Lowest level of an octomino with repulsive walls

· A B ·
C D E F
G · · ·
H · · ·

In the union of these 8 unit squares, a particle has the energy ∫|∇ψ|² + ∮αψ², so that ∂ψ/∂n + αψ = 0 on the boundary. Here α = 3 on every wall. Bound the lowest eigenvalue λ, in the continuum. How does λ respond to a change of one wall?

Bounds are rounded outwards (lower ones down, upper ones up). Gaps come from the printed bounds.

A constant ψ gives λ ≤ (3×16)/8 = 6. Along a straight run of squares, the energy per unit probability is at least the lowest level of an interval with the same length and end coefficients.

direction | runs | length | α at the ends | level ≥
along x | AB | 2 | 3, 3 | 1.421
along x | CDEF | 4 | 3, 3 | 0.455
along x | G, H | 1 | 3, 3 | 3.906
along y | AD, BE | 2 | 3, 3 | 1.421
along y | CGH | 3 | 3, 3 | 0.741
along y | F | 1 | 3, 3 | 3.906

No square's two runs are cheaper than C's, so slicing gives λ ≥ 1.196.

From above, try a piecewise bilinear ψ with these corner values:

 ·  2  6  2  ·
 0  7 17  6  0
 2  4  6  4  1
 1  0  ·  ·  ·
 0  0  ·  ·  ·

Summed over A to H, ∫|∇ψ|² = (714 + 724 + 148 + 574 + 588 + 132 + 48 + 4)/6 = 1466/3 and ∫ψ² = (2652 + 2512 + 448 + 2872 + 2724 + 336 + 132 + 4)/36 = 2920/9. The integral of ψ² is 170 where α = 3. So λ ≤ 2247/730 ≤ 3.079.

Hersch's method gives each shared edge its own number p, and adds p∫ψ² over that edge to the energy on one side and −p∫ψ² on the other, which changes nothing in total. Each square then separates into intervals with these Robin coefficients at their ends (α at walls), and λ is at least the lowest square's level. The table gives each interval's two coefficients and its ground state, with rounded constants and coordinates measured within the square, and adds up the exact levels, each rounded down.

square | x ends: ground state | y ends: ground state | level ≥
A | (3, 0.04): sin(1.22x + 0.39) | (−0.24, 3): sin(1.01(1−y) + 0.33) | 1.483 + 1.025 = 2.508
B | (−0.04, 3): sin(1.17(1−x) + 0.37) | (−0.17, 3): sin(1.07(1−y) + 0.34) | 1.359 + 1.146 = 2.505
C | (3, −0.88): sinh(0.554x + 0.19) | (1.19, 3): sin(1.68(1−y) + 0.51) | −0.308 + 2.814 = 2.506
D | (0.88, 0.04): cos(0.850x − 0.80) | (3, 0.24): sin(1.33y + 0.42) | 0.722 + 1.772 = 2.494
E | (−0.04, 1.28): cos(0.909x + 0.044) | (3, 0.17): sin(1.29y + 0.41) | 0.826 + 1.674 = 2.500
F | (−1.28, 3): sinh(1.18(1−x) + 0.42) | (3, 3): sin(1.98y + 0.58) | −1.389 + 3.906 = 2.517
G | (3, 3): sin(1.98x + 0.58) | (1.28, −1.19): sinh(1.18y + 1.6) | 3.906 − 1.395 = 2.511
H | (3, 3): sin(1.98x + 0.58) | (3, −1.28): sinh(1.18y + 0.42) | 3.906 − 1.389 = 2.517

Hence λ ≥ 2.494, set by D. Subdividing tightens this. Each row below uses the optimal p on its grid for the lower bound, and Rayleigh–Ritz with piecewise biquadratic functions for the upper one. Graded parts grow as 1:3:5:… from both ends.

parts per side | numbers p | functions | lower | upper | gap/upper | time
1 | 8 | 49 | 2.503 | 2.571 | 2.6% | 7 ms
2 equal | 48 | 161 | 2.537 | 2.562 | 0.98% | 10 ms
4 graded | 224 | 577 | 2.5530 | 2.5598 | 0.27% | 20 ms
8 graded | 960 | 2177 | 2.5577 | 2.5595 | 0.070% | 90 ms
16 graded | 3968 | 8449 | 2.55901 | 2.55947 | 0.018% | 0.3 s

With a single wall changed, the same two methods give these enclosures of λ, for seven of the ten walls.

wall | α | lower | upper
right of GH | 3 → 0 | 2.321 | 2.324
top of C | 3 → 0 | 2.349 | 2.351
bottom of H | 3 → 0 | 2.557 | 2.559
top of F | 3 → 0 | 2.399 | 2.401
left of A | 3 → 0 | 2.197 | 2.199
right of F | 3 → 0 | 2.524 | 2.526
bottom of DEF | 3 → 0 | 1.409 | 1.411